The dipole moment μ_z of quartet LiC from energy bounds alone

LiC has a bond of 1.88 Å, with z pointing from Li to C. Ĥ is the Coulomb Hamiltonian of 5 electrons (4 more are frozen) in 8 orbitals: 3σ² 4σ¹ 1π² of Hartree–Fock (ROHF) in cc-pVTZ, and the 4 virtual combinations closest to the ANO-RCC-MB space. Its rounded integrals define a finite-basis problem, not the continuum one. Energies are in mEh, with totals counted from E(ROHF) = −45.194 Eh. The spin-averaged Fock levels are 3σ −608 (81% on C), 4σ −56 (98% on C), 1π −39 (90% on C), 5σ 15 (99% on Li), 2π 126 (90% on Li) and 6σ 244 (80% on Li). Percentages are uncertified weights of orbitals on atoms and, below, of vectors in excitations i → a of the ROHF determinant (only the largest are listed).

ψ is the lowest of 144 ⁴A₂ states (in C₂v), and A is the dipole moment μ_z, Σqz over all charges q, about the centre of nuclear charge (in D). Operators are projected on these states. Enclose ⟨A⟩ in ψ from the concavity of the lowest energy of Ĥ + λA, using a sharp floor under the second level and these trial states, found anew at each λ in fixed orbitals: configuration interaction truncated by excitation rank. Bounds are rounded outwards. Widths are taken from the printed bounds; other table entries, intermediate steps and diagnostics use unrounded values.

As exceptions, the worked example's bounds on ⟨A⟩, its δ, each λ* and ratios quoted in the text come from the printed numbers. The Ritz bound U is rounded up, and Temple's L down.

Shell by shell, ROHF gives 6.044 (frozen electrons) − 2×2.014 (3σ) − 3.537 (4σ) − 2×2.474 (1π) ≈ −6.47. A's spectrum lies between A₋ = −12.1 and A₊ = 44.3. With ψ as a trial state, the lowest ⁴A₂ level of Ĥ + λ(A + 6.5) obeys E₀(λ) ≤ E₀(0) + λ(⟨A⟩ + 6.5). So ⟨A⟩ is enclosed by a Ritz bound U ≥ E₀(0) and Temple's L = E − σ²/(β − E) ≤ E₀(±λ), where E and σ are a trial state's mean energy and spread. β is the second level (at λ = 0, 84% 4σ → 5σ) rounded down, and is proved by an untimed Cholesky factorization after lifting the lowest state. λ is in mEh per D.

CISD (59 functions) has U = −12.93. At λ = 10, L = −13.708 − 32.840²/(218 + 13.708) ≈ −18.37, so ⟨A⟩ ≥ −6.5 + (−18.37 + 12.93)/10 ≈ −7.1. At λ = −5, L = −17.600 − 27.929²/(60 + 17.600) ≈ −27.66, so ⟨A⟩ ≤ −6.5 + (−12.93 + 27.66)/5 ≈ −3.5.
λ | E | σ | β | L | ⟨A⟩
−20 | −148.59 | 48.7 | −55 | −173.91 | ≤ 1.6
−10 | −29.92 | 31.7 | −2 | −65.91 | ≤ −1.2
−5 | −17.60 | 27.9 | 60 | −27.66 | ≤ −3.5
−2 | −14.28 | 29.1 | 98 | −21.85 | ≤ −2.0
−1 | −13.53 | 29.6 | 110 | −20.61 | ≤ 1.2
0 | −12.93 | 30.0 | 122 | −19.60 | –
2 | −12.15 | 30.7 | 145 | −18.17 | ≥ −9.2
5 | −11.91 | 31.7 | 177 | −17.24 | ≥ −7.4
10 | −13.71 | 32.8 | 218 | −18.37 | ≥ −7.1
20 | −24.35 | 33.5 | 247 | −28.49 | ≥ −7.3
50 | −99.88 | 30.1 | 213 | −102.78 | ≥ −8.3

Summed over excited states, the uncertified curvature −E₀″(0) is χ = 2×1.27²/136 (84% 4σ → 5σ) + 2×1.82²/194 (80% 1π → 2π) + 2×1.84²/276 (80% 4σ → 6σ) + 2×2.40²/320 (79% 3σ → 4σ) + … ≈ 0.140. If the uncertainty δ = U − L(0) = 6.67 and χ stayed constant, ±λ would give a width of 2δ/λ + χλ, which is least, 2.7, at λ* = √(13.34/0.140) ≈ 9.8. Of the actual 3.6, rounding aside, about 66% comes from the errors of L, 29% from curvature and the rest from the error of U. Upper bounds E cannot replace L: doing so at λ = ±0.1 would claim [−5.9802, −5.9660], and miss the true −5.9888.

For each trial space, trying round λ in a range set by λ*, the excitation gap and A's spread, and with the width in units of 0.481, the distance from ROHF's −6.470 to the uncertified true −5.989:
trial | dimension | ms each | δ | λ* | best λ tried | lower | upper | width
ROHF | 1 | <0.1 | 84 | 35 | 20, −5 | −10 | 29 | 81
CIS | 14 | <0.1 | 80 | 34 | 20, −5 | −9 | 32 | 85
CISD | 59 | 0.1 | 6.7 | 9.8 | 10, −5 | −7.1 | −3.5 | 7.5
CISDT | 116 | 0.3 | 0.024 | 0.59 | ±0.5 | −6.07 | −5.89 | 0.37
CISDTQ | 142 | 0.5 | 0.0041 | 0.24 | ±0.2 | −6.023 | −5.953 | 0.15

From CISD to CISDTQ, δ shrinks 1600-fold and the width 51-fold. The ROHF value, −6.4702, is first excluded by CISDT, and CISDTQ proves that correlation in this space raises ⟨A⟩ by 0.447 to 0.518 D. ⟨A⟩ is negative, as CISD is the first to prove, so that the C end is the negative one. Of the uncertified shift, 0.481, changes of occupation (chiefly 3σ −0.020, 1π −0.013, 5σ +0.003, 2π +0.020 and 6σ +0.012) supply 0.242. The other 0.239 is off-diagonal, A_pq times the density matrix, with its largest terms from 1π–2π (4×1.79×0.0291 ≈ 0.21) and 4σ–5σ (2×0.893×0.0250 ≈ 0.045).

Varying Li–C, with new orbitals but λ kept near its best value above, CISDTQ gives:
Li–C | ROHF value | β − U | δ | λ | lower | upper
1.60 Å | −5.47 | 147 | 0.0036 | ±0.2 | −5.181 | −5.124
1.88 Å | −6.47 | 136 | 0.0041 | ±0.2 | −6.023 | −5.953
2.20 Å | −7.72 | 113 | 0.0039 | ±0.2 | −7.029 | −6.947
2.50 Å | −8.87 | 91 | 0.0032 | ±0.1 | −7.873 | −7.774
3.00 Å | −9.74 | 59 | 0.0031 | ±0.1 | −8.15 | −7.98

So ⟨A⟩ falls at each step from 1.60 Å to 3.00 Å.